Raising a lower bound a few Pauli strings at a time: three C–C π bonds and one C–H σ bond of cycloheptatriene

Cycloheptatriene (C₇H₈, SMILES C1=CC=CC=CC1, with its heavy atoms numbered from the left). Bond lengths in Å: C1–C2, C5–C6 1.34; C3–C4 1.35; C2–H9 1.08. We keep 8 electrons in 8 localized RHF/6-31G orbitals, and freeze the other 42. Filled in the mean field: 1 = σ(C2–H9), 2 = π(C3–C4), 3 = π(C1–C2), 4 = π(C5–C6). Empty: 5 = π*(C1–C2), 6 = π*(C5–C6), 7 = π*(C3–C4), 8 = σ*(C2–H9).

We keep only the states in which each of the orbital pairs (1, 8), (2, 7), (3, 5) and (4, 6) holds one up and one down electron. Each electron is then a qubit, which is 0 in the first orbital of its pair and 1 in the second. Qubits 1, 2, 3 and 4 are the pairs' up electrons, and 5, 6, 7 and 8 their down electrons. Leaving out states can only raise the energy, so a lower bound for these qubits is not one for the whole active space. In Pauli strings, with rounded coefficients in millihartree and without its constant or any very small terms, H is defined as the average of this sum and its image under the exchange of qubits 1 ↔ 5, 2 ↔ 6, 3 ↔ 7 and 4 ↔ 8:
15 X1 − 892 Z1 − 2 X2 − 375 Z2 + 3 X3 − 365 Z3 − 8 X4 − 363 Z4 + 16 X1X2 − 3 X1Z2 − 44 X1X3 − 6 X1Z3 + 5 Z1X3 + 160 X1X5 + 9 X1Z5 + 13 Z1Z5 + 13 X1X6 − 4 X1Z6 − 74 X1X7 − 11 X1Z7 − 41 X2X3 − 3 X2Z3 + 3 Y2Y3 + 3 Z2X3 + 4 Z2Z3 − 41 X2X4 + 3 X2Z4 + 3 Y2Y4 − 3 Z2X4 + 4 Z2Z4 + 124 X2X6 + 6 Z2Z6 − 18 X2X7 + 5 Z2X7 − 18 X2X8 − 5 Z2X8 − 26 X3X4 − 2 X3Z4 + 2 Z3X4 + 2 Z3Z4 + 130 X3X7 − 12 X3Z7 + 6 Z3Z7 − 18 X3X8 − 3 X3Z8 + 3 Z3X8 + 130 X4X8 + 12 X4Z8 + 6 Z4Z8

E₀ is the lowest eigenvalue of this H. Its energy is linear in the moments, the expectation values of Pauli strings. As H is real, we can take the state to be real, so that strings with an odd number of Y's have moment zero. We also average the state over the exchange, so that a string and its image have the same moment. Minimizing ⟨H⟩ over all values of the moments that meet a chosen set of necessary conditions is a semidefinite program, and gives a lower bound (the moment or sum-of-squares hierarchy, or bootstrap).

The conditions that we impose are:
- Box bounds: every moment is within ±1.
- The square O†O has ⟨O†O⟩ ≥ 0 for every real combination O of the operators in a chosen basis, so that their moment matrix ⟨A†B⟩ is positive semidefinite. The basis can hold 1 and any string on one or two qubits, times i if it has an odd number of Y's. Products follow from X² = Y² = Z² = 1, XY = iZ, YZ = iX and ZX = iY. A moment enters the program when it first appears in H or in a condition, so a larger basis can bring new unknowns. So we test a candidate on the known part of its matrix, leaving out the operators whose products with it are new moments.

This H is small enough to diagonalize, so we do that first. To make a trial state, we take the main kets of the exact lowest state, and optimize and round their amplitudes. This trial state, which we don't normalize, gives an upper bound. Its kets give the qubits in order, with Z = 1 on 0 and Z = −1 on 1.
ψ = 200|00000000⟩ − 35|00100010⟩ − 35|00010001⟩ − 33|01000100⟩ − 18|10001000⟩ + 6|00000110⟩ + 6|01100110⟩ + 6|01010101⟩ + 6|00110011⟩ + 5|01100000⟩ + 5|01010000⟩ + 5|00101000⟩ + 5|10000010⟩ + 5|00000101⟩ + 3|00110000⟩ + 3|11001100⟩ + 3|10101010⟩ + 3|10011001⟩ + 3|00000011⟩ − |11000000⟩ − |00100100⟩ − |01101100⟩ − |01000010⟩ − |01110010⟩ − |11000110⟩ − |01110001⟩ − |00111001⟩ − |10010011⟩ − |10111011⟩ − |00100111⟩ − |00010111⟩ − |01110111⟩
Its energy is U ≈ −2038.015, and its correlation energy, counted from its first ket, is 84. By the gap we mean U minus the lower bound, and by a gain or loss a rise or fall of the lower bound. We also use E₀ to judge our progress and decide when to stop.

We start with these operators in the basis:
Basis: 1, Z1, Z2, Z3, Z4, Z5, Z6, Z7, Z8, X1X3, X1X5, X1X7, X2X3, X2X4, X2X6, X3X5, X3X7, X4X8, X5X7, X6X7, X6X8
The bound is then −2228.8.

At each step we look for single operators or small groups that would rule out the current minimizer, and shortlist them, mainly by cheap estimates that use ψ. We try each candidate by solving again, and keep the one that raises the bound most per operator. Those that we show or work through are picked afterwards: the winner, and a sample that favours large gains and violations. Choices are made before rounding, and ties or very near ties are broken arbitrarily. Gains, losses and computed bounds follow from the rounded gaps, so a very small gain or loss shows as zero. Moments, matrix entries, weights and other diagnostics are each rounded from unrounded values, so they can disagree in the last digits, or show as zero when small. Numbers are computed in floating point unless they are called proved. Proved bounds are rounded outwards, and the windows between them come from the printed numbers, as do percentages. By the minimizer we mean the optimal moments, taken near their analytic centre if they aren't unique.

In tables, O combines the new operators, and perhaps some already in the basis, so that its square has a negative average at the minimizer.

Step 1. The gap is 190.8. We try 29 candidates, and show 9.
The off-diagonal moments that lower the minimizer's energy most, relative to ψ, are ⟨X3X4⟩ = 0.99 (0.03 in ψ; coefficient −26 in ⟨H⟩, counting every term with this moment), ⟨X3X8⟩ = 1 (−0.01 in ψ; coefficient −18 in ⟨H⟩) and ⟨X1⟩ = −1 (0.00 in ψ; coefficient 15 in ⟨H⟩).
add | O | ⟨O†O⟩ | in ψ | gain
X1 | X1 − 0.6 Z2 − 0.6 Z3 + 1 | −3.3 | 1.1 | 44.5
X3 | X3 − 0.8 Z7 + 0.6 X3X7 + 0.9 | −3.5 | 1.1 | 37.0
X5 | X5 − 0.6 Z2 − 0.6 Z3 + 1 | −3.3 | 1.1 | 44.5
X7 | X7 − 0.8 Z3 + 0.6 X3X7 + 0.9 | −3.5 | 1.1 | 37.0
X3X4 | X3X4 − 0.6 X3X7 − 0.6 X4X8 − 0.7 | −1.9 | 1.7 | 34.9
Z3X5 | Z3 + Z3X5 − 1 | −2.9 | 1.1 | 30.1
X4X7 | X4X7 − 0.8 X4X8 − 0.8 | −1.3 | 1.8 | 23.6
X5Z6 | Z6 + X5Z6 − 1 | −2.9 | 1.1 | 21.5
X5Z7 | Z7 + X5Z7 − 1 | −2.9 | 1.1 | 26.8
We keep X1.

The dual solution is a certificate: it writes ⟨H⟩ as the bound plus nonnegative terms, such as weighted squares. A term's slack is its value in ψ, so the slacks add up to the gap and show where the bound, or ψ, falls short. In a tight certificate, an operator's square can therefore have a large weight only if the operator nearly annihilates ψ. A certificate's split into squares isn't unique, so squares that we quote in different places can come from different splits.

Step 2. The gap is 146.3. We try 29 candidates, and show 9.
Terms with most slack, taking at most one from each block: 18(1 − ⟨X3X8⟩) has 18; the square of X6X7 + 0.99 X2X3 − 0.9 X3X7 + 0.74 Z3 + … with weight 5.2 has 18; 12(1 − ⟨X3Z7⟩) has 12.
(a) The minimizer has ⟨Z2X3⟩ = −1 (0.00 in ψ; coefficient 3 in ⟨H⟩), ⟨X3X8⟩ = 1 (−0.01 in ψ; coefficient −18 in ⟨H⟩), ⟨Z2X4⟩ = 1 (0.00 in ψ; coefficient −3 in ⟨H⟩), ⟨Z2X8⟩ = 1, ⟨X3X4⟩ = 0.99 and ⟨X4X8⟩ = −0.33. For O = Z2 + X3 − 0.8 X4 − 0.8 X8,
⟨O†O⟩ = 3.28 + 2⟨Z2X3⟩ − 1.6⟨Z2X4⟩ − 1.6⟨Z2X8⟩ − 1.6⟨X3X4⟩ − 1.6⟨X3X8⟩ + 1.28⟨X4X8⟩ = 3.28 (diagonal) − 8.81 (cross terms) = −5.53, against 2.8 in ψ.
Adding X3, X4 and X8 would bring in 19 new moments, and constrain ⟨X3X8⟩, ⟨X3Z7⟩, ⟨X4Z8⟩, ⟨X4⟩ and 10 more, whose box-bound terms have slack 18 + 12 + 12 + 8 + 33 = 83. They gain 83.1, and separately they gain 31.7, 31.3 and 31.3.
(b) The minimizer has ⟨Z1X3⟩ = −1 (0.00 in ψ; coefficient 5 in ⟨H⟩), ⟨X3Z7⟩ = 1 (0.00 in ψ; coefficient −12 in ⟨H⟩) and ⟨Z1Z7⟩ = 0.95. For O = Z3 − Z5 − X7,
⟨O†O⟩ = 3 − 2⟨Z1Z7⟩ − 2⟨X3Z7⟩ + 2⟨Z1X3⟩ = 3.00 − 1.90 − 2.00 − 2.00 = −2.90, against 1.2 in ψ.
Adding X7 would bring in 6 new moments, and constrain ⟨X3Z7⟩, ⟨Z1X3⟩, ⟨Z2X7⟩, ⟨Z2X3⟩ and 3 more, whose box-bound terms have slack 12 + 5 + 5 + 3 + 7 = 32. It gains 31.8.
Gains from other candidates: X3 → 31.7; X8 → 31.3; iZ2Y7 and iZ3Y7 → 16.8; Z3X5 → 3.4; X4X7 → 23.8; Z4X8 → 19.8; Z7X8 → 11.4.
We keep X7.

Step 3. The gap is 114.5. We try 29 candidates, and show 10.
Off the diagonal, the energy is lowered most by ⟨X3X4⟩ = 1.00 (0.03 in ψ; coefficient −26 in ⟨H⟩), ⟨X3X8⟩ = 1 (−0.01 in ψ; coefficient −18 in ⟨H⟩) and ⟨X4Z8⟩ = −1 (0.00 in ψ; coefficient 12 in ⟨H⟩).
The minimizer has ⟨X3X8⟩ = 1 (−0.01 in ψ; coefficient −18 in ⟨H⟩), ⟨X3X4⟩ = 1.00 (0.03 in ψ; coefficient −26 in ⟨H⟩) and ⟨X4X8⟩ = −0.34. For O = X3X4 − 0.8 X4X8 − 0.8,
⟨O†O⟩ = 2.28 − 1.6⟨X3X8⟩ − 1.6⟨X3X4⟩ + 1.28⟨X4X8⟩ = 2.28 − 1.60 − 1.60 − 0.44 = −1.36, against 1.8 in ψ.
Adding X3X4 would bring in 16 new moments, and constrain ⟨X3X8⟩, whose box-bound term has slack 18. It gains 35.0.
Other candidates:
add | O | ⟨O†O⟩ | in ψ | gain
X3 | X3 + X7 + X2X6 − 0.7 X4X8 | −0.51 | 2.7 | 0.3
X4 | X4 + 0.8 Z8 − 0.6 X4X8 − 0.9 | −3.5 | 1.1 | 35.6
X8 | X8 + 0.8 Z4 − 0.6 X4X8 − 0.9 | −3.5 | 1.1 | 33.9
X1Z4, X1X8 | X1 − X1Z4 − X1X8 | −2.9 | 1.1 | 34.0
Z1X4, Z1Z8 | Z1 − Z1X4 − Z1Z8 | −2.9 | 1.1 | 17.2
X3X8 | X3X8 − 0.8 X4X8 − 0.8 | −1.3 | 1.8 | 24.0
X4X7 | X4X7 − 0.6 X3X7 − 0.6 X4X8 − 0.7 | −1.9 | 1.7 | 30.3
iY4X7 | Z4 − 0.7 Z8 − 0.7 iY4X7 | −0.82 | 0.60 | 16.3
X7X8 | X7X8 − 0.6 X3X7 − 0.6 X4X8 − 0.7 | −1.9 | 1.7 | 38.3
We keep X7X8.

Step 4. The gap is 76.2. We try 29 candidates, and show 10.
Terms with most slack: the square of X7X8 − 0.95 X3X7 − 0.92 X7 + 0.7 Z8 + … with weight 4.9 has 14; 12(1 + ⟨X4Z8⟩) has 12; 5.0(1 − ⟨Z2X8⟩) has 5.
(a) The minimizer has ⟨X4Z8⟩ = −1 (0.00 in ψ; coefficient 12 in ⟨H⟩) and ⟨Z4Z8⟩ = 1.00. For O = Z4 − 0.7 Z8 + 0.7 iY4Z8,
⟨O†O⟩ = 1.98 − 1.4⟨Z4Z8⟩ + 1.4⟨X4Z8⟩ = 1.98 − 1.40 − 1.40 = −0.82, against 0.58 in ψ.
Adding iY4Z8 would bring in the new moments ⟨X2Y4Y8⟩, ⟨X2Z4Z8⟩ and ⟨X3Y4Y8⟩, and constrain ⟨X4Z8⟩, whose box-bound term has slack 12. It gains 11.7.
(b) The minimizer has ⟨Z2X8⟩ = 1 (0.00 in ψ; coefficient −5 in ⟨H⟩) and ⟨Z2Z4⟩ = 0.92. For O = Z2 − Z4 − X8,
⟨O†O⟩ = 3 − 2⟨Z2Z4⟩ − 2⟨Z2X8⟩ + 2⟨X4Z8⟩ = 3.00 − 1.84 − 2.00 − 2.00 = −2.84, against 1.2 in ψ.
Adding X8 would bring in 10 new moments, and constrain ⟨X4Z8⟩, ⟨Z2X8⟩, ⟨Z2X4⟩, ⟨Z3X8⟩ and ⟨Z3X4⟩, whose box-bound terms have slack 12 + 5 + 3 + 3 + 2 = 25. It gains 27.3.
Gains from other candidates: X2 → 7.6; X4 → 30.1; iY4 and X4Z6 → 24.1; Z2X4 → 11.8; Z2X4 and Z2Z8 → 22.6; X4Z7 → 8.0; iZ4Y8 → 11.7; iY6X7 → 14.5.
We keep X4. The new certificate has X4 in the square of Z8 − 0.42 Z6 + 0.35 X4 − 0.57 + …, with weight 17, and its cross terms with X4 supply all of the coefficient 12 of ⟨X4Z8⟩ in ⟨H⟩.

Step 5. The gap is 46.1. We try 29 candidates, and show 7.
Terms with most slack: the square of X6X7 + 0.91 X5X7 + 0.87 Z7 + 0.68 X1X7 + … with weight 3.7 has 10; 3.0(1 − ⟨X2Z3⟩) has 3.0.
Off the diagonal, the energy is lowered most by ⟨X3X8⟩ = 0.73 (−0.01 in ψ; coefficient −18 in ⟨H⟩), ⟨X1X2⟩ = −0.76 (−0.01 in ψ; coefficient 16 in ⟨H⟩), ⟨X2X8⟩ = 0.59 (−0.02 in ψ; coefficient −18 in ⟨H⟩) and ⟨X1X6⟩ = −0.47 (0.00 in ψ; coefficient 13 in ⟨H⟩).
The minimizer has ⟨Y2Y3⟩ = −1 (−0.05 in ψ; coefficient 3 in ⟨H⟩) and ⟨Z2⟩ = 0.95. For O = Z6Z7 − 0.7 Z7 − 0.7 X6X7,
⟨O†O⟩ = 1.98 − 1.4⟨Z2⟩ + 1.4⟨Y2Y3⟩ = 1.98 − 1.33 − 1.40 = −0.75, against 0.59 in ψ.
Adding Z6Z7 would bring in 14 new moments. It gains 3.2.
Other candidates:
add | O | ⟨O†O⟩ | in ψ | gain
X2 | X2 − Z3 + Z4 | −2.8 | 1.2 | 7.7
iY3, Y2Y3, X3Z4 | X2X3 + 0.9 iY3 + 0.9 X3Z4 + 0.4 Y2Y3 | −3.0 | 0.64 | 15.3
X6 | X6 − Z7 + Z8 | −2.8 | 1.2 | 7.4
iY2X3 | Z3 − iY2X3 − 0.6 Z4 − 0.6 X2X3 | −1.6 | 0.47 | 13.1
iY6X7 | Z7 − iY6X7 − 0.6 Z8 − 0.6 X6X7 | −1.6 | 0.47 | 13.9
Y6Y7 | Y6Y7 − 0.6 Z6 + 0.6 X6X7 + 1 | −1.5 | 0.49 | 9.8
We keep iY6X7. To see why iY6X7 and X6X7 go together, note that iY6X7|00000000⟩ = −X6X7|00000000⟩. So this ket of ψ is annihilated by iY6X7 + X6X7. Its square averages to 0.11 in ψ, against 1.0 for iY6X7 alone. The new certificate has iY6X7 in the square of X6X7 + 0.93 iY6X7 + 0.3 X5X7 − 0.06 Z7 + …, with weight 25, and its cross terms with iY6X7 supply all of the coefficient 3 of ⟨Y2Y3⟩ in ⟨H⟩.

Step 6. The gap is 32.2. We try 29 candidates, and show 6.
Off the diagonal, the energy is lowered most by ⟨X3X8⟩ = 0.82 (−0.01 in ψ; coefficient −18 in ⟨H⟩), ⟨X2X8⟩ = 0.52 (−0.02 in ψ; coefficient −18 in ⟨H⟩) and ⟨X1X2⟩ = −0.26 (−0.01 in ψ; coefficient 16 in ⟨H⟩).
add | O | ⟨O†O⟩ | in ψ | gain
X2 | X2 − Z3 + Z4 | −2.9 | 1.2 | 6.3
X6 | X6 − Z7 + Z8 | −2.9 | 1.2 | 6.7
iY7 | iY7 + X6X7 + 0.6 X7 + 0.6 iY6X7 | −1.5 | 0.46 | 7.9
iX2Y4 | iX2Y4 − 0.6 X4 + 0.6 X2X4 − 0.5 Z2 | −1.3 | 0.80 | 6.6
Y2Y4 | Y2Y4 + 0.7 X2X4 + 0.8 | −0.87 | 0.86 | 3.4
iX6Y7, iY7Z8 | X7 + iX6Y7 + iY7Z8 | −2.9 | 1.2 | 9.4
We keep iY7. Note that iY7|00000000⟩ = −X7|00000000⟩. So this ket of ψ is annihilated by iY7 + X7. Its square averages to 0.12 in ψ, against 1.0 for iY7 alone. The new certificate has iY7 in the square of X7 + 0.97 iY7 − 0.43 Z3 − 0.37 X4 + …, with weight 11.

If a square averages to −v at the minimizer, forcing it up to zero should raise the bound by about kv²/2, where k is its stiffness. A new operator often gains more than that, since it allows other squares too. One extra solve gives the stiffness of every square: 1/k = gᵀ(∇²Φ)⁻¹g, where g is the gradient of that average with respect to the independent moments, and Φ = −μ Σ log det is the interior-point solver's barrier, summed over the blocks and scalar inequalities, at the central path's point with μ = gap/200. These estimates can be a poor guide, so we leave them out at steps where box bounds account for much of the gap.

Step 7. The gap is 24.34. We try 29 candidates, and show 6.
Terms with most slack: the square of X6X7 + 0.92 iY6X7 + 0.31 X5X7 − 0.48 + … with weight 25 has 6; 3.0(1 + ⟨X2Z4⟩) has 3.0; 3.0(1 + ⟨Y2Y4⟩) has 2.9.
add | lowest eigenvector of the enlarged matrix | eigenvalue −v | eigenvector's square in ψ | k | kv²/2 | gain
X6 | 0.6 X6 + 0.6 Z8 − 0.3 X4 − 0.3 X2X4 + … | −0.83 | 0.55 | 15 | 5.2 | 4.01
iX2Y4 | 0.6 iX2Y4 − 0.5 Z2 + 0.4 X2X4 − 0.4 X4 + … | −1.0 | 0.30 | 19 | 10 | 7.18
iY2X8 | 0.8 Z2 − 0.5 iY2X8 + 0.2 X2X4 − 0.1 X2X6 + … | −0.34 | 0.21 | 31 | 1.8 | 2.22
iY6X8 | 0.6 Z8 − 0.6 iY6X8 − 0.4 X6X8 − 0.2 Z6 + … | −0.83 | 0.15 | 48 | 17 | 4.65
iY6Z8 | 0.8 Z6 + 0.5 iY6Z8 − 0.1 Z2 − 0.09 Z1 + … | −0.55 | 0.34 | 100 | 15 | 2.96
X7Z8 | 0.6 X7Z8 + 0.6 X6X7 + 0.3 iY6X7 − 0.3 X7 + … | −0.69 | 0.18 | 62 | 15 | 3.26
We keep iX2Y4. Note that iX2Y4|00000000⟩ = −X2X4|00000000⟩. So this ket of ψ is annihilated by iX2Y4 + X2X4. Its square averages to 0.12 in ψ, against 1.0 for iX2Y4 alone. The new certificate has iX2Y4 in the square of Z8 − Z4 − 0.35 iX2Y4 − 0.33 X2X4 + 0.19 Z2 + …, with weight 22, and its cross terms with iX2Y4 supply all of the coefficient 3 of ⟨Y2Y4⟩ in ⟨H⟩.

Step 8. The gap is 17.16. We try 30 candidates, and show 9.
Terms with most slack: the square of X6X7 + 0.91 iY6X7 + 0.36 X5X7 − 0.3 + … with weight 21 has 6.2.
Off the diagonal, the energy is lowered most by ⟨X2X6⟩ = −0.37 (−0.32 in ψ; coefficient 124 in ⟨H⟩), ⟨X3X8⟩ = 0.24 (−0.01 in ψ; coefficient −18 in ⟨H⟩) and ⟨X1X2⟩ = −0.27 (−0.01 in ψ; coefficient 16 in ⟨H⟩).
add | eigenvector | −v | in ψ | k | kv²/2 | gain
X3, X4X5, iX7Y8 | 0.6 X7X8 + 0.4 iX7Y8 + 0.3 X3 − 0.3 X5X7 + … | −0.34 | 0.39 | 6.2 | 0.36 | 2.81
iY1X2, iY1X6 | 0.8 Z1 + 0.3 iY1X2 + 0.2 iY1X6 − 0.2 Z5 + … | −0.12 | 0.12 | 500 | 3.6 | 4.49
iY1Z8 | 0.7 X1 + 0.5 iY1Z8 − 0.4 X2X6 − 0.2 X3X7 + … | −0.31 | 0.41 | 32 | 1.5 | 1.19
iX2Y6 | 0.7 X2X6 + 0.5 iX2Y6 − 0.4 X1 + 0.3 Z6 + … | −0.43 | 0.28 | 97 | 9.0 | 3.31
iY2X6 | 0.7 X2X6 + 0.5 iY2X6 − 0.4 X1 + 0.3 Z2 + … | −0.43 | 0.28 | 98 | 9.1 | 3.46
X2X7 | 0.6 X6X7 + 0.5 iY6X7 + 0.4 X2X7 − 0.3 X2X4 + … | −0.17 | 0.16 | 240 | 3.5 | 6.29
iY4X8 | 0.7 X4X8 + 0.5 iY4X8 − 0.3 X1X7 − 0.3 X3X5 + … | −0.36 | 0.30 | 1.8 | 0.12 | 1.47
X5Z6, iY5Z6 | 0.6 X5Z6 + 0.6 iY5Z6 + 0.5 Z6 − 0.3 + … | −0.15 | 0.074 | 130 | 1.5 | 1.56
iY6X8 | 0.5 X6X8 + 0.5 iY6X8 − 0.3 X4X8 + 0.3 X3X5 + … | −0.053 | 0.32 | 11 | 0.02 | 0.35
We keep X2X7. The new certificate has X2X7 in the square of X6X7 + 0.94 iY6X7 + 0.35 X2X7 − 0.09 + …, with weight 136, and its cross terms with X2X7 supply 95 of the coefficient 124 of ⟨X2X6⟩ in ⟨H⟩.

Step 9. The gap is 10.87. We try 29 candidates, and show 10.
Off the diagonal, the energy is lowered most by ⟨X3X8⟩ = 0.24 (−0.01 in ψ; coefficient −18 in ⟨H⟩), ⟨X3X7⟩ = −0.363 (−0.339 in ψ; coefficient 130 in ⟨H⟩), ⟨X2X8⟩ = 0.12 (−0.02 in ψ; coefficient −18 in ⟨H⟩) and ⟨X2X6⟩ = −0.336 (−0.321 in ψ; coefficient 124 in ⟨H⟩).
add | eigenvector | −v | in ψ | k | kv²/2 | gain
iY4 | 0.7 X4 + 0.5 iY4 − 0.2 iX2Y4 + 0.2 X3X7 + … | −0.41 | 0.30 | 31 | 2.6 | 2.45
X5 | 0.5 X5 − 0.5 X2X6 + 0.4 X1 − 0.2 X7X8 + … | −0.55 | 0.91 | 6.5 | 1.0 | 0.96
iY1Z5 | 0.7 X1 + 0.5 iY1Z5 − 0.4 X2X6 + 0.2 X2X3 + … | −0.41 | 0.31 | 31 | 2.6 | 2.46
X1Z6 | 0.6 X1 − 0.5 X1Z6 − 0.3 X2X6 + 0.3 + … | −0.38 | 0.24 | 17 | 1.2 | 1.21
iX2Y6 | 0.7 X2X6 + 0.5 iX2Y6 − 0.4 X1 − 0.2 X4 + … | −0.41 | 0.29 | 76 | 6.4 | 2.34
iY2X6 | 0.7 X2X6 + 0.5 iY2X6 − 0.4 X1 + 0.2 Z2 + … | −0.42 | 0.29 | 77 | 6.8 | 2.48
X3Z6 | 0.6 X7 + 0.5 iY7 + 0.4 X3Z6 − 0.3 X1X3 + … | −0.15 | 0.21 | 81 | 0.91 | 1.77
X3Z7 | 0.7 X7 + 0.7 iY7 + 0.3 X3Z7 − 0.2 X3X5 + … | −0.077 | 0.069 | 600 | 1.8 | 2.18
iY4Z7 | 0.7 X4 + 0.5 iY4Z7 − 0.2 X1X3 − 0.2 X2X6 + … | −0.28 | 0.32 | 22 | 0.86 | 0.94
iY4Z8 | 0.7 X4 + 0.5 iY4Z8 + 0.2 X3X7 − 0.2 X2X6 + … | −0.39 | 0.28 | 22 | 1.7 | 2.96
We keep iY4Z8. Note that iY4Z8|00000000⟩ = −X4|00000000⟩. So this ket of ψ is annihilated by iY4Z8 + X4. Its square averages to 0.006 in ψ, against 1.0 for iY4Z8 alone. The new certificate has iY4Z8 in the square of X4 + 0.99 iY4Z8 + 0.15 Z4 − 0.32 + …, with weight 18, and its cross terms with iY4Z8 supply 5.4 of the coefficient 12 of ⟨X4Z8⟩ in ⟨H⟩.

Step 10. The gap is 7.91. We try 29 candidates, and show 9.
Terms with most slack: the square of Z7 − 0.84 Z5 + 0.68 X7 − 1.74 + … with weight 7.7 has 2.8.
(a) The minimizer has ⟨X1Z2⟩ = 0.32 (0.00 in ψ; coefficient −3 in ⟨H⟩) and ⟨Z1Z5⟩ = 0.996. For O = Z1 − Z5 + 0.3 iY5Z6,
⟨O†O⟩ = 2.09 − 2⟨Z1Z5⟩ − 0.6⟨X1Z2⟩ = 2.090 − 1.992 − 0.192 = −0.094, against 0.095 in ψ.
Adding iY5Z6 would bring in 9 new moments, and give the enlarged matrix the lowest eigenvalue −0.076, whose eigenvector's square has stiffness 310, which suggests a gain of 0.90. It gains 1.35.
(b) The minimizer has ⟨X1X2X6⟩ = 0.84 (0.00 in ψ; coefficient 0 in ⟨H⟩). For O = X1 + 0.8 iY1Z5 − 0.6 X2X6,
⟨O†O⟩ = 2 − 1.6⟨Z1Z5⟩ − 1.2⟨X1X2X6⟩ = 2.00 − 1.59 − 1.01 = −0.60, against 0.40 in ψ.
Adding iY1Z5 would bring in 6 new moments, and give eigenvalue −0.42 and stiffness 27, so we expect 2.4. It gains 2.34.
Gains from other candidates: iY1 → 2.10; X6, iZ2Y6 and iZ5Y6 → 0.81; X1Z2 → 1.60; iY1Z2 → 1.80; iY1Z6 → 1.83; X3Z7 → 1.31; X7Z8 → 0.70.
We keep iY1Z5. Note that iY1Z5|00000000⟩ = −X1|00000000⟩. So this ket of ψ is annihilated by iY1Z5 + X1. Its square averages to 0.005 in ψ, against 1.0 for iY1Z5 alone. The new certificate has iY1Z5 in the square of X1 + 0.99 iY1Z5 + 0.1 Z1 + 0.51 + …, with weight 19, and its cross terms with iY1Z5 supply 3.8 of the coefficient 9 of ⟨X1Z5⟩ in ⟨H⟩.

Step 11. The gap is 5.57. We try 29 candidates, and show 6.
Terms with most slack: the square of Z7 − 0.48 X4 − 0.45 Z3 − 1.31 + … with weight 21 has 1.8.
Off the diagonal, the energy is lowered most by ⟨X3X8⟩ = 0.13 (−0.01 in ψ; coefficient −18 in ⟨H⟩), ⟨X2X8⟩ = 0.06 (−0.02 in ψ; coefficient −18 in ⟨H⟩) and ⟨X4X8⟩ = −0.348 (−0.339 in ψ; coefficient 130 in ⟨H⟩).
add | eigenvector | −v | in ψ | k | kv²/2 | gain
X3 | 0.7 X7 + 0.6 iY7 + 0.3 X3 + 0.2 X6X7 + … | −0.091 | 0.070 | 210 | 0.87 | 1.60
iX1Y5 | 0.7 X1X5 + 0.5 iX1Y5 − 0.4 X2X6 − 0.2 X4X8 + … | −0.36 | 0.32 | 0.55 | 0.04 | 0.26
iY1X5 | 0.7 X1X5 + 0.5 iY1X5 − 0.4 X2X6 − 0.2 X4X8 + … | −0.36 | 0.32 | 0.55 | 0.04 | 0.26
iY2X8 | 0.7 X2X4 + 0.6 iX2Y4 − 0.3 iY2X8 + 0.2 Z2 + … | −0.10 | 0.077 | 210 | 1.1 | 1.16
X4Z8 | 0.6 X4Z8 + 0.5 iX2Y4 + 0.5 X2X4 − 0.3 X4 + … | −0.28 | 0.080 | 26 | 1.0 | 0.51
Z6X7 | 0.5 X7 − 0.4 Z6X7 + 0.4 Z7 − 0.6 + … | −0.048 | 0.038 | 250 | 0.29 | 0.43
We keep X3.

Step 12. The gap is 3.97. We try 29 candidates, and show 6.
Off the diagonal, the energy is lowered most by ⟨X2X8⟩ = 0.08 (−0.02 in ψ; coefficient −18 in ⟨H⟩), ⟨X3X8⟩ = 0.06 (−0.01 in ψ; coefficient −18 in ⟨H⟩), ⟨X2Z4⟩ = −0.31 (0.00 in ψ; coefficient 3 in ⟨H⟩) and ⟨X2X3⟩ = 0.076 (0.057 in ψ; coefficient −41 in ⟨H⟩).
add | eigenvector | −v | in ψ | k | kv²/2 | gain
X2X8 | 0.6 X2X4 + 0.5 iX2Y4 + 0.3 X2X8 − 0.3 X6X7 + … | −0.11 | 0.065 | 28 | 0.17 | 1.46
iY2X8 | 0.6 X2X4 + 0.6 iX2Y4 + 0.3 Z2 − 0.3 iY2X8 + … | −0.080 | 0.068 | 210 | 0.67 | 0.89
Z4X7 | 0.6 Z4X7 + 0.5 X6X7 + 0.4 iY6X7 + 0.3 X2X7 + … | −0.27 | 0.090 | 25 | 0.91 | 0.64
X4Z8 | 0.6 X4Z8 + 0.5 X2X4 + 0.5 iX2Y4 − 0.3 X4 + … | −0.29 | 0.077 | 38 | 1.6 | 0.60
iY4X8 | 0.7 X4X8 + 0.5 iY4X8 + 0.3 X3X7 + 0.2 Z4 + … | −0.42 | 0.35 | 0.47 | 0.04 | 0.44
X7Z8 | 0.6 X7Z8 + 0.5 X6X7 + 0.4 iY6X7 + 0.3 X2X7 + … | −0.27 | 0.092 | 30 | 1.1 | 0.67
We keep X2X8.

Step 13. The gap is 2.513. We try 29 candidates, and show 9.
Terms with most slack: the square of X6X7 + 0.93 iY6X7 − 0.86 Z3 + 1.78 + … with weight 12 has 0.7.
(a) The minimizer has ⟨X2X4X8⟩ = −0.46 (0.00 in ψ; coefficient 0 in ⟨H⟩), ⟨X2⟩ = 0.00, ⟨Z4⟩ = 0.93 and ⟨X4X8⟩ = −0.35. For O = X2X4 + 0.9 iX2Y4 + 0.4 X8 + 0.3 X2X8,
⟨O†O⟩ = 2.06 − 1.8⟨Z4⟩ + 0.8⟨X2X4X8⟩ + 0.6⟨X4X8⟩ + 0.24⟨X2⟩ = 2.060 − 1.674 − 0.368 − 0.210 + 0.000 = −0.192, against 0.17 in ψ.
Adding X8 would bring in the new moment ⟨Y4Y8⟩, and give eigenvalue −0.15 and stiffness 10, so we expect 0.11. It gains 0.542.
(b) The minimizer has ⟨X2Y4Y8⟩ = 0.46 (0.00 in ψ; coefficient 0 in ⟨H⟩) and ⟨Z4⟩ = 0.935. For O = X2X4 + 0.9 iX2Y4 − 0.4 iZ4Y8,
⟨O†O⟩ = 1.97 − 1.8⟨Z4⟩ − 0.8⟨X2Y4Y8⟩ = 1.970 − 1.683 − 0.368 = −0.081, against 0.28 in ψ.
Adding iZ4Y8 would bring in 5 new moments, and give eigenvalue −0.12 and stiffness 31, so we expect 0.22. It gains 0.441.
Gains from other candidates: iY8 → 0.452; iZ1Y4 → 0.287; iY1X5 → 0.135; X2Z4 → 0.438; iX4Y8 → 0.176; iY4X8 → 0.205; X7Z8 → 0.466.
We keep X8.

Steps 14 to 23, showing only what we keep:
step | gap | add | O | ⟨O†O⟩ | in ψ | gain
14 | 1.971 | iY4 | X4 + 0.9 iY4 + 0.3 X8 − 0.3 X2X4 − 0.3 iX2Y4 − 0.15 X2X6 | −0.022 | 0.038 | 0.190
15 | 1.781 | iY3X7 | X3X7 + 0.8 iY3X7 + 0.8 X4X8 + 0.6 Z3 | −0.89 | 0.69 | 0.240
16 | 1.541 | iY6Z7 | (no short one found with round coefficients and a sizeable violation) | – | – | 0.163
17 | 1.378 | X2Z8 | X4 + 0.94 iY4 + 0.34 X8 − 0.06 X2X6 − 0.06 X2Z8 − 0.03 X3 | −0.0025 | 0.0044 | 0.125
18 | 1.253 | X5, X5Z6 | X7 + 0.9 iY7 − 0.6 X5 + 0.6 X5Z6 + 0.3 X3 | −0.058 | 0.049 | 0.205
19 | 1.048 | iY1X7 | X1X7 + 0.8 iY1X7 − 0.5 X4X8 | −0.31 | 0.34 | 0.284
20 | 0.764 | iX2Y7 | X2X7 + 0.9 iX2Y7 + 0.4 X1X5 + 0.3 X2X3 | −0.13 | 0.17 | 0.061
21 | 0.703 | iX2Y8 | X2X8 + 0.8 iX2Y8 + 0.6 X1X5 | −0.41 | 0.50 | 0.040
22 | 0.663 | iY4X7 | (no short one found with round coefficients and a sizeable violation) | – | – | 0.049
23 | 0.614 | Z6X7 | (no short one found with round coefficients and a sizeable violation) | – | – | 0.026

With 24 operators added, the bound is −2038.603 and the gap is 0.588. We stop here, because little is left to gain in this way.

To see which of the first 18 choices still matter, we take each out of the final basis in turn:
operators | gain when added | loss if removed now
X1 | 44.5 | 0.226
X7 | 31.8 | 0.165
X7X8 | 38.3 | 0.061
X4 | 30.1 | 0.373
iY6X7 | 13.9 | 0.139
iY7 | 7.9 | 0.430
iX2Y4 | 7.18 | 3.00
X2X7 | 6.29 | 4.09
iY4Z8 | 2.96 | 0.003
iY1Z5 | 2.34 | 0.225
X3 | 1.60 | 0.109
X2X8 | 1.46 | 0.111
X8 | 0.542 | 0.236
iY4 | 0.190 | 0.217
iY3X7 | 0.240 | 0.259
iY6Z7 | 0.163 | 0.013
X2Z8 | 0.125 | 0.133
X5, X5Z6 | 0.205 | 0.035

The sum-of-squares certificate for the conditions that we chose, rounded to rational numbers and verified in exact arithmetic, proves E₀ ≥ −2038.603. These are some of its main squares:
weight | operator | slack
417 | X1X7 + 0.98 iY1X7 + 0.18 X5X7 − 0.03 + … | 0.17
139 | X3X7 + 0.98 iY3X7 + 0.15 Z3 + 0.22 + … | 0.06
112 | X6X7 + 0.94 iY6X7 + 0.31 X2X7 − 0.08 + … | 0.08
93 | X2X4 + 0.92 iX2Y4 + 0.4 X2X8 + 0.06 iX2Y8 + … | 0.05
69 | X4 + 0.97 iY4 + 0.36 X8 − 0.1 X7 + … | 0.06
62 | Z6 − 0.35 X2X6 + 0.06 X6X8 − 1.25 + … | 0.06

With the trial state, we have proved −2038.603 ≤ E₀ ≤ −2038.014, a window of 0.589, or 0.70% of ψ's correlation energy. Our earlier diagonalization gave E₀ ≈ −2038.393, so the lower bound is off by 0.210 and the upper by 0.379.